Ground-state bootstrap of three coupled Kerr oscillators with two-photon driving

Bosonic modes a, b and c have, with no cut-off on the number of quanta,
  H = a†²a² + 0.25(a†² + a²) + b†²b² + 0.25(b†² + b²) + c†²c² + 0.25(c†² + c²) − 0.25(a†b†a + a†ab) − 0.25(b†c†b + b†bc) − 0.25(a†c†a + a†ac).
Bound its lowest eigenvalue E₀ on both sides.

Bounds, including derived ones, are rounded outwards (lower ones down, upper ones up). Widths and growth factors come from the printed numbers, and keep two significant digits.

Means are taken in a ground state, averaged over a → −a and complex conjugation, so they are real. The equations of motion are
  [a, H] = 2a†a² − 0.25b†a − 0.25ab − 0.25c†a − 0.25ac + 0.5a†
  [b, H] = 2b†b² − 0.25a†a − 0.25c†b − 0.25bc + 0.5b†
  [c, H] = 2c†c² − 0.25a†a − 0.25b†b + 0.5c†
Stationarity, ⟨[O, H]⟩ = 0, gives
  O = b: 2⟨b†b²⟩ − 0.25⟨a†a⟩ − 0.25⟨bc⟩ − 0.25⟨c†b⟩ + 0.5⟨b⟩ = 0
  O = c: 2⟨c†c²⟩ − 0.25⟨a†a⟩ − 0.25⟨b†b⟩ + 0.5⟨c⟩ = 0
  O = a²: 4⟨a†a³⟩ − 0.5⟨a²b⟩ − 0.5⟨b†a²⟩ − 0.5⟨a²c⟩ − 0.5⟨c†a²⟩ + 2⟨a²⟩ + ⟨a†a⟩ + 0.5 = 0
  O = b²: 4⟨b†b³⟩ − 0.5⟨a†ab⟩ − 0.5⟨b²c⟩ − 0.5⟨c†b²⟩ + 2⟨b²⟩ + ⟨b†b⟩ + 0.5 = 0
  O = c²: 4⟨c†c³⟩ − 0.5⟨a†ac⟩ − 0.5⟨b†bc⟩ + 2⟨c²⟩ + ⟨c†c⟩ + 0.5 = 0
No operator lowers the ground energy, so ⟨O†[H, O]⟩ ≥ 0:
  O = a: −2⟨a†²a²⟩ + 0.5⟨a†ab⟩ + 0.5⟨a†ac⟩ − 0.5⟨a²⟩ ≥ 0
  O = a†: 2⟨a†²a²⟩ − 0.5⟨a†ab⟩ − 0.5⟨a†ac⟩ + 0.5⟨a²⟩ + 4⟨a†a⟩ − 0.5⟨b⟩ − 0.5⟨c⟩ ≥ 0
  O = b: −2⟨b†²b²⟩ + 0.25⟨a†ab⟩ + 0.5⟨b†bc⟩ − 0.5⟨b²⟩ ≥ 0
  O = b†: 2⟨b†²b²⟩ − 0.25⟨a†ab⟩ − 0.5⟨b†bc⟩ + 0.5⟨b²⟩ + 4⟨b†b⟩ − 0.5⟨c⟩ ≥ 0
  O = a†a: −⟨a²⟩ ≥ 0
  O = a†b: 2⟨a†²b†a²b⟩ − 2⟨a†b†²ab²⟩ + 0.25⟨a†²a²b⟩ − 0.5⟨a†b†ab²⟩ + 0.5⟨b†a²b⟩ − 0.5⟨a†ab²⟩ + 4⟨a†b†ab⟩ − 2⟨b†²b²⟩ + 0.5⟨a†ab⟩ − 0.5⟨b†b²⟩ − 0.5⟨b²⟩ ≥ 0

By themselves, squares O†O with O above degree 2 add nothing, since their leading terms can't cancel. They count in the rows that impose both ⟨O†O⟩ ≥ 0 and ⟨O†[H, O]⟩ ≥ 0. The table has the least and greatest ⟨H⟩ that the constraints allow, for all O up to a degree, from exactly checked semidefinite duals. The width between them is relative to 0.628, the best upper bound's gain over the best coherent state, whose energy is about −0.211.

constraints | free moments | lower | upper | width | seconds
squares only | 64 | −0.907 | none | — | 0.1
both, degree 2 | 115 | −0.907 | −0.153 | 1.2 | 0.6
both, degree 3 | 421 | −0.83899 | −0.222 | 0.98 | 47

A trial state with 18 oscillator states a mode gives E₀ ≤ −0.83858. With constraints left out at degree 3, each bound's distance from the opposite end of the best interval, [−0.83899, −0.83858], grows by the factor in brackets:

restriction | lower | upper
O above degree 2 only annihilates | −0.906 (×160) | −0.185 (×1.1)
O above degree 2 has at most one creation operator | −0.8416 (×7.4) | −0.198 (×1.0)
no O above degree 2 mixes modes | −0.8411 (×6.1) | −0.189 (×1.1)
⟨O†[H, O]⟩ ≥ 0 only to degree 2, stationarity kept | −0.83902 (×1.1) | −0.205 (×1.0)
⟨O†O⟩ only to degree 2 | −0.872 (×82) | −0.190 (×1.1)

With ⟨H⟩ at most the trial state's energy, the constraints bound other means, beside uncertified values.

mean of | certified at degree 3 | an optimum with squares only
a†a | [1.0309, 1.0324] | 0.92
b†b | [0.8506, 0.8524] | 0.88
c†c | [0.6250, 0.6262] | 0.72
a†²a² | [0.09472, 0.09561] | 0.099
a†² + a² | [−0.6137, −0.6122] | −0.62
a†b†ab | [0.8772, 0.8792] | 0.81

The best coherent state, rounded to a = 0.6i, b = 0.1 + 0.5i and c = 0.1 + 0.5i, gives E₀ ≤ −0.204. On the Fock states |1, 0, 0⟩, |1, 0, 1⟩, |1, 1, 0⟩, |1, 1, 1⟩, |1, 1, 2⟩,
  H = [0, −0.25, −0.25, 0, 0; −0.25, 0, 0, −0.25, 0; −0.25, 0, 0, −0.5, 0.25√2; 0, −0.25, −0.5, 0, −0.5√2; 0, 0, 0.25√2, −0.5√2, 2],
and the vector (0.53, 0.56, 0.86, 1, 0.15) gives E₀ ≤ −0.67. The ratio ⟨a†²a²⟩/⟨a†a⟩² is in [0.0888, 0.0900], so the number distribution is narrower than Poisson's.